Stability against breakup of charges (−1, −1, +2, −1) of masses (3, 3, 1, 1)

Four point charges move in continuous three-dimensional space, with H = Σ pᵢ²/2mᵢ + Σᵢ<ⱼ qᵢqⱼ/rᵢⱼ and ħ = 1. Particles 1 to 4 have charges −1, −1, +2, −1 and masses 3, 3, 1, 1. E is the bottom of the spectrum, at zero total momentum, with identical particles symmetric in space. Labels such as 13 name groups of particles. Is there a bound state, and by how much?

All bounds are rounded outwards (lower ones down, upper ones up). Percentages come from the printed numbers and, except the first trial function's, are rounded down.

By the HVZ theorem the continuum starts at the lowest breakup into two fragments. A trial energy proves binding only against lower bounds on those. A fragment with no attraction counts as 0, and a pair with attraction −g/r and ν = 1/mᵢ + 1/mⱼ has −g²/(2ν). Triples are bounded below by a verified local energy (Barta) or by their pairs. Upper bounds come from Gaussians or from their own breakups. Rounded outwards:
13, 23: g = 2, ν = 4/3, energy −1.5
34: g = 2, ν = 2, energy −1
123: [−2.319640, −2.314832], at least 54% below its pair 13
134, 234: [−1.918420, −1.914136], at least 27% below its pair 13

The breakups, up to symmetry, are:
fragments | their charges | energy
123 + 4 | 0, −1 | [−2.319640, −2.314832]
134 + 2 | 0, −1 | [−1.918420, −1.914136]
13 + 24 | +1, −2 | −1.5
12 + 34 | −2, +1 | −1
124 + 3 | −3, +2 | 0
The lowest is 123 + 4.

A first trial function is exp(−Σ aᵢⱼrᵢⱼ²), with a₁₃ = a₂₃ = 0.43, a₃₄ = 0.0019 and the rest zero. Its kinetic energy is (3/2)Σaν ≈ (3/2)(2 × 0.43 × 4/3 + 0.0019 × 2) ≈ 1.726. Each ⟨1/r⟩ is √(8/(πΩ)), where Ω is the pair's resistance in a network of conductances aᵢⱼ: Ω₁₂ = 4.651, Ω₁₃ = Ω₂₃ = 2.326, Ω₁₄ = Ω₂₄ = 528.6, Ω₃₄ = 526.3. The potential energy is 0.7399 − 4 × 1.046 + 2 × 0.06941 − 2 × 0.06956 ≈ −3.444. The total, about −1.718, is 26% short of −2.319640.

Sums of such Gaussians, symmetrized and with every aᵢⱼ locally optimized as a random search adds terms, under a growing cap on their widths, give in ball arithmetic the upper bounds U. Margins are relative, and rounded down.
Gaussians | U | margin below −2.319640 | below −2.314832 (no proof) | seconds
1 | −2.0370 | −12.2% | −12.1% | 0.08
3 | −2.2785 | −1.78% | −1.57% | 0.4
8 | −2.3096 | −0.433% | −0.227% | 0.9
20 | −2.313929 | −0.247% | −0.0391% | 1.8
60 | −2.314481 | −0.223% | −0.0152% | 3.6
200 | −2.314759 | −0.211% | −0.00316% | 14

The best U stays 7.3×10⁻⁵ above the fragments' upper bound, with ⟨r₃₄⟩ = 130 in the last trial state. So no binding is found, though these bounds don't exclude it. A separate splitting of H into triples gives E ≥ −2.3940, so the binding energy is at most 0.0792.